Five electrons in a three-dimensional parabolic dot

N = 5 electrons have H = Σ½(pᵢ² + rᵢ²) + ΣV(rᵢⱼ) on ℝ³, in oscillator units, with V = 1/r for each of ten pair distances r. This is Hooke's atom with ω = 1 in atomic units. E is the ground-state energy.

Bounds are rounded outwards (lower ones down, upper ones up), and the constants in the Onsager bound in the safe direction. Gaps come from the printed numbers.

Filling shells gives 2 × 1.5 + 3 × 2.5 = 10.5 for V = 0, of which 9 is internal. Keeping fractions x of the internal kinetic energy and y of the trap leaves 9√(xy).

Tangent: convexity in r² gives 1/r ≥ 3/(2 × 2.4) − r²/(2 × 2.4³). Over 10 pairs that uses 5 × 1/2.4³ = 0.36169 of the trap, so E ≥ 1.5 + 9√0.63831 + 15/2.4, at least 14.94.

Pairs: give them 0.3 of the kinetic energy and 0.59 of the trap, as 0.6p²/5 + 0.59r²/10 + 1/r each. Its levels are certified to be at least 0.8876 if even and 0.9456 if odd, and the Young diagram [2²,1] allows the most even pairs, (10 − 2)/2 = 4. So E ≥ 1.5 + 9√(0.7 × 0.41) + 4 × 0.8876 + 6 × 0.9456 ≥ 15.54. Giving them everything, as Hall and Post do, yields 15.48.

Onsager: centre a countercharge 5 on the centre of mass, ρ = 0, filling a ball of radius 2.4. Its potential is at least 7.5(1 − ρ²/17.28)/2.4, and its self-energy is 15/2.4. Spreading each electron in a ball of radius 2.4/∛5 costs at most 0.9∛5/2.4. As field energy is positive, ΣV + 0.36169 × ½Σρᵢ² ≥ 1 × (9.375 − 3.207) up to rounding, so E ≥ 1.5 + 9√0.63831 + 6.168, at least 14.85.

From above, average the C(6, 3) determinants of least quanta at internal frequency Ω. By relative quanta q, with 1/r in units of √(Ω/2π):
q | pairs | ⟨1/r⟩ | product
0 | 31/10 | 2 | 6.200
1 | 63/10 | 4/3 | 8.400
2 | 3/5 | 7/6 | 0.700
The sum is 15.300, so the energy is 1.5 + 4.5(Ω + 1/Ω) + 6.104√Ω, and Ω = 0.75 gives E ≤ 16.17.

Relative to the shift 16.17 − 10.5, the gaps are 22% for the tangent, 11% for pairs and 23% for Onsager, so 15.54 ≤ E ≤ 16.17.

For other N:
N | free | tangent point | tangent bound | radius | Onsager | Ω | upper
2 | 3 | 1.9 | 3.55 | 2 | 3.46 | 0.79 | 3.76
4 | 8 | 2.3 | 10.73 | 2.35 | 10.60 | 0.78 | 11.53
6 | 13 | 2.45 | 19.53 | 2.45 | 19.56 | 0.72 | 21.28
10 | 25 | 2.7 | 42.98 | 2.7 | 44.13 | 0.65 | 47.67